Charge transfer with three strictly correlated electrons on 8 sites of a triangular lattice

A finite lattice model has three electrons, at most one per site. Along two unit vectors at 60°, the sites are A (3,0), B (1,1), C (2,1), D (3,1), E (0,2), F (1,2), G (2,2), H (3,2):

      A
   B C D
  E F G H

The Coulomb pair energy 36/r is rounded to w = 36, 21, 18, 14, 12 at squared distances r² = 1, 3, 4, 7, 9. For 0 ≤ x ≤ 0.6 the mean occupations are ρ = A 1 − x, B 0.45, C 0.6 − x, D 0.45, E 0.2, F 0.05 + x, G 0.2, H 0.05 + x. A plan is a mixture of configurations (lists of occupied sites) with these means, and V(x) is the least mean repulsion of any plan.

The pair energies are
   B  C  D  E  F  G  H
A 21 36 36 14 18 21 18
B    36 18 36 36 21 14
C       36 21 36 36 21
D          14 21 36 36
E             36 18 12
F                36 18
G                   36

Lower bounds. For a potential u on the sites, let c be the least of repulsion minus summed u over the 56 configurations. Averaging over a plan gives V(x) ≥ c + Σ u_i ρ_i(x), a line of slope u_F + u_H − u_A − u_C. Each u below is optimal at the stated x, and a configuration that attains c is in brackets.
1. At x = 0, u = (40, 22, 55, 37, 0, 19, 22, 4) has c = 93 − 117 = −24 (ABC) and Σuρ = 105.1 − 72x, so V ≥ 81.1 − 72x.
2. At x = 0.6, u = (0, 14, 10, 17, 7, 17, 17, 10) has c = 44 − 17 = 27 (AEH) and Σuρ = 26.1 + 17x, so V ≥ 53.1 + 17x.
3. Lines 1 and 2 cross at x ≈ 0.31, where u = (19, 19, 35, 31, 0, 20, 20, 10) has c = 63 − 58 = 5 (ABG) and Σuρ = 68 − 24x, so V ≥ 73 − 24x.
4. Lines 1 and 3 cross at x ≈ 0.17, where u = (26, 19, 41, 26, 0, 19, 14, 4) has c = 75 − 71 = 4 (ABD) and Σuρ = 74.8 − 44x, so V ≥ 78.8 − 44x.
5. Lines 2 and 3 cross at x ≈ 0.49, where u = (5, 9, 15, 18, 0, 10, 10, 1) has c = 53 − 15 = 38 (ABH) and Σuρ = 28.7 − 9x, so V ≥ 66.7 − 9x.
6. Lines 1 and 4 cross at x ≈ 0.08, where u = (34, 19, 49, 34, 0, 19, 22, 4) has c = 75 − 87 = −12 (ABD) and Σuρ = 92.8 − 60x, so V ≥ 80.8 − 60x.
7. Lines 3 and 4 cross at x = 0.29, where u = (25, 19, 41, 26, 0, 20, 15, 5) has c = 63 − 59 = 4 (ABG) and Σuρ = 74.1 − 41x, so V ≥ 78.1 − 41x.
8. Lines 3 and 5 cross at x = 0.42, where u = (10, 10, 17, 22, 0, 11, 11, 1) has c = 63 − 31 = 32 (ABG) and Σuρ = 37.4 − 15x, so V ≥ 69.4 − 15x.
9. Lines 2 and 5 cross at x ≈ 0.52, where u = (5, 9, 15, 20, 0, 10, 10, 3) has c = 53 − 17 = 36 (ABH) and Σuρ = 29.7 − 7x, so V ≥ 65.7 − 7x.

Upper bounds. At both ends, and wherever the highest line changes, a plan attains it:
x = 0: 0.4 ABD + 0.2 ACE + 0.2 ACG + 0.05 ABC + 0.05 ACD + 0.05 ACF + 0.05 ACH costs 0.4·75 + 0.2·71 + 0.2·93 + 0.05·93 + 0.05·108 + 0.05·90 + 0.05·75 = 81.1.
Lines 1 and 6, x = 0.3/12 = 0.025: 0.425 ABD + 0.2 ACE + 0.2 ACG + 0.075 ACF + 0.075 ACH + 0.025 BCD costs 0.425·75 + 0.2·71 + 0.2·93 + 0.075·90 + 0.075·75 + 0.025·90 = 79.3.
Lines 6 and 4, x = 2/16 = 0.125: 0.2 ABG + 0.175 ACE + 0.175 ACH + 0.175 ADF + 0.15 ABD + 0.1 BCD + 0.025 CDE costs 0.2·63 + 0.175·71 + 0.175·75 + 0.175·75 + 0.15·75 + 0.1·90 + 0.025·71 = 73.3.
Lines 4 and 7, x = 0.7/3 = 7/30: 13/60 ABH + 13/60 ADF + 0.2 ABG + 0.2 CDE + 1/15 ACF + 1/15 ACH + 1/30 BCD costs (13/60)·53 + (13/60)·75 + 0.2·63 + 0.2·71 + (1/15)·90 + (1/15)·75 + (1/30)·90 = 1028/15.
Lines 7 and 3, x = 5.1/17 = 0.3: 0.2 ABG + 0.2 AFH + 0.2 CDE + 0.15 ABH + 0.15 ADF + 0.1 BCD costs 0.2·63 + 0.2·54 + 0.2·71 + 0.15·53 + 0.15·75 + 0.1·90 = 65.8.
Lines 3 and 8, x = 3.6/9 = 0.4: 0.3 AFH + 0.2 CDE + 0.15 ABH + 0.1 ABG + 0.1 BDF + 0.1 BDG + 0.05 ADF costs 0.3·54 + 0.2·71 + 0.15·53 + 0.1·63 + 0.1·75 + 0.1·75 + 0.05·75 = 63.4.
Lines 8 and 5, x = 2.7/6 = 0.45: 0.35 AFH + 0.15 ABH + 0.15 BDF + 0.15 BDG + 0.15 CDE + 0.05 AEG costs 0.35·54 + 0.15·53 + 0.15·75 + 0.15·75 + 0.15·71 + 0.05·53 = 62.65.
Lines 5 and 9, x = 1/2 = 0.5: 0.35 AFH + 0.2 BDF + 0.2 BDG + 0.1 AEH + 0.05 ABH + 0.05 CDE + 0.05 CEH costs 0.35·54 + 0.2·75 + 0.2·75 + 0.1·44 + 0.05·53 + 0.05·71 + 0.05·54 = 62.2.
Lines 9 and 2, x = 12.6/24 = 0.525: 0.35 AFH + 0.225 BDF + 0.2 BDG + 0.125 AEH + 0.075 CEH + 0.025 BDH costs 0.35·54 + 0.225·75 + 0.2·75 + 0.125·44 + 0.075·54 + 0.025·68 = 62.025.
x = 0.6: 0.35 AFH + 0.15 BDF + 0.15 BFH + 0.15 DEG + 0.1 BDH + 0.05 AEH + 0.05 BDG costs 0.35·54 + 0.15·75 + 0.15·68 + 0.15·68 + 0.1·68 + 0.05·44 + 0.05·75 = 63.3.
Mixing neighbouring plans attains it in between, so V is exact throughout. Its greatest sag below its end-to-end chord is 6.4, and relative to that the largest gap was 109% with 2 lines, 38% with 3, 15% with 4, 11% with 5, 2.8% with 6 or 7 and 0.72% with 8.

At a kink two potentials are optimal, so their difference stops a combination of counts n from fluctuating:
x | slope | in every optimal plan
0.025 | −72 → −60 | 2n(AC) + n(BD) = 4
0.125 | −60 → −44 | n(BEFH) = 1
7/30 | −44 → −41 | n(FGH) − n(A) = 0
0.3 | −41 → −24 | 5n(DGH) − 6n(AC) = −1
0.4 | −24 → −15 | n(E) − n(C) = 0
0.45 | −15 → −9 | n(EH) − n(C) − 3n(D) − 4n(A) = −3, and also n(AD) = 1
0.5 | −9 → −7 | n(DH) = 1
0.525 | −7 → 17 | 6n(AC) + 5n(D) + n(B) = 6, and also n(ABC) = 1
For any bias b between −7 and 17, V(x) − bx is least at x = 0.525.